Ground-state bootstrap of three planar rotors with nematic coupling

The angles φⱼ have period 2π, and nⱼ = −i ∂/∂φⱼ has no cut-off. H = 2n₁² + n₂² + n₃² + V, with
  V = −cos 2φ₁ − cos 2φ₂ − cos 2φ₃ − 4 cos(2φ₁ − 2φ₃) − 4 cos(2φ₁ − 2φ₂).
Bound the ground energy E₀ on both sides.

Bounds are rounded outwards (lower ones down, upper ones up). Gaps and growth factors come from the printed numbers.

The ground state is invariant under φ₃ → φ₃ + π, φ₂ → φ₂ + π, φ₁ → φ₁ + π, (φ₁, φ₂, φ₃) → (−φ₁, −φ₂, −φ₃) and (φ₂, φ₃) → (φ₃, φ₂). For an angle θ, write i[H, θ] = 2κm with [θ, m] = i, and V′ = i[m, V]. The stationarity of m sin tθ is the recursion 2κt⟨m cos tθ m⟩ = ⟨V′ sin tθ⟩ − ½κt³⟨cos tθ⟩. For instance, at t = 1:
  θ = 2φ₁: κ = 8, m = 0.5n₁, V′ = sin 2φ₁ + 4 sin(2φ₁ − 2φ₃) + 4 sin(2φ₁ − 2φ₂)
    ⟨m cos θ m⟩ = (1 − 8⟨cos 2φ₁⟩ + 4⟨cos 2φ₂⟩ + 4⟨cos 2φ₃⟩ − ⟨cos 4φ₁⟩ − 4⟨cos(4φ₁ − 2φ₃)⟩ − 4⟨cos(4φ₁ − 2φ₂)⟩)/32
  θ = 2φ₁ − 2φ₃: κ = 12, m = (2n₁ − n₃)/6, V′ = (2 sin 2φ₁ − sin 2φ₃ + 12 sin(2φ₁ − 2φ₃) + 8 sin(2φ₁ − 2φ₂))/3
    ⟨m cos θ m⟩ = (12 + ⟨cos 2φ₁⟩ + 2⟨cos 2φ₃⟩ − 36⟨cos(2φ₁ − 2φ₃)⟩ + 8⟨cos(2φ₂ − 2φ₃)⟩ − 2⟨cos(4φ₁ − 2φ₃)⟩ − ⟨cos(2φ₁ − 4φ₃)⟩ − 12⟨cos(4φ₁ − 4φ₃)⟩ − 8⟨cos(4φ₁ − 2φ₂ − 2φ₃)⟩)/144
  θ = 2φ₂: κ = 4, m = 0.5n₂, V′ = sin 2φ₂ − 4 sin(2φ₁ − 2φ₂)
    ⟨m cos θ m⟩ = (1 + 4⟨cos 2φ₁⟩ − 4⟨cos 2φ₂⟩ − ⟨cos 4φ₂⟩ − 4⟨cos(2φ₁ − 4φ₂)⟩)/16

For a real periodic F, H is the local energy ε = (H exp F)/exp F plus a positive form in the operators ∂ⱼ − ∂ⱼF. Take
  F = 0.13 cos 2φ₁ + 0.25 cos 2φ₂ + 0.25 cos 2φ₃ + 0.21 cos(2φ₁ − 2φ₃) + 0.21 cos(2φ₁ − 2φ₂)
  ∂₁F = −0.26 sin 2φ₁ − 0.42 sin(2φ₁ − 2φ₃) − 0.42 sin(2φ₁ − 2φ₂)
  ∂₂F = −0.5 sin 2φ₂ + 0.42 sin(2φ₁ − 2φ₂)
  ∂₃F = −0.5 sin 2φ₃ + 0.42 sin(2φ₁ − 2φ₃)
  ε = −0.8468 − 0.38 cos 2φ₁ − 0.2184 cos 2φ₂ − 0.2184 cos 2φ₃ + 0.0676 cos 4φ₁ − 1.48 cos(2φ₁ − 2φ₃) − 1.48 cos(2φ₁ − 2φ₂) + 0.125 cos 4φ₂ − 0.3528 cos(2φ₂ − 2φ₃) + 0.125 cos 4φ₃ + 0.2184 cos(4φ₁ − 2φ₃) + 0.2184 cos(4φ₁ − 2φ₂) + 0.21 cos(2φ₁ − 4φ₃) + 0.21 cos(2φ₁ − 4φ₂) + 0.2646 cos(4φ₁ − 4φ₃) + 0.3528 cos(4φ₁ − 2φ₂ − 2φ₃) + 0.2646 cos(4φ₁ − 4φ₂)
A sum of squares proves ε ≥ −3.8, so E₀ ≥ −3.8.

At level L, an operator O combines products of up to L of V's exponentials, and of up to L − 1 with one nⱼ. Every state has ⟨O†O⟩ ≥ 0, and the ground state is stationary and has ⟨O†[H, O]⟩ ≥ 0 too. The least and greatest ⟨H⟩ that they allow bound E₀, by exactly checked semidefinite duals. The gap is from the lower bound to the best trial energy, relative to the energy gained from V, −E₀ ≈ 1.98.

L | operators | lower, from ⟨O†O⟩ alone | lower | upper | gap | seconds
1 | 14 | −3.33 | −2.62 | none | 0.32 | 0.1
2 | 78 | −2.10 | −1.9925 | 1.84 | 0.0045 | 3

Trial states give E₀ ≤ −1.23 (a product state) and E₀ ≤ −1.9836 (all |nⱼ| ≤ 9). With constraints left out at level 2:

restriction | lower | distance from the best trial energy grows by
no exponential multiplies an nⱼ | −2.09 | ×12
⟨O†[H, O]⟩ ≥ 0 only at level 1, stationarity kept | −2.059 | ×8.5
no product of two exponentials | −2.14 | ×18
no new operator uses 2φ₁ | −2.020 | ×4.1
no new operator uses 2φ₁ − 2φ₃ or 2φ₁ − 2φ₂ | −2.22 | ×27

The constraints bound other means too. The last two columns are uncertified.

mean of | certified at level 2, with ⟨H⟩ ≤ the trial energy | an optimum of ⟨O†O⟩ ≥ 0 at level 1 | product state
cos(2φ₁ − 2φ₂) | [0.369, 0.403] | 0.50 | 0.27
cos 2φ₁ | [0.348, 0.403] | 0.47 | 0.50
cos 2φ₂ | [0.394, 0.451] | 0.50 | 0.54
n₁² | [0.547, 0.647] | 0.54 | 0.57
n₁n₂ | [−0.240, −0.204] | −0.21 | 0 within 10⁻⁴
n₃² | [0.51, 0.63] | 0.55 | 0.67

Second-order perturbation theory gives −1.646, which is provably too high.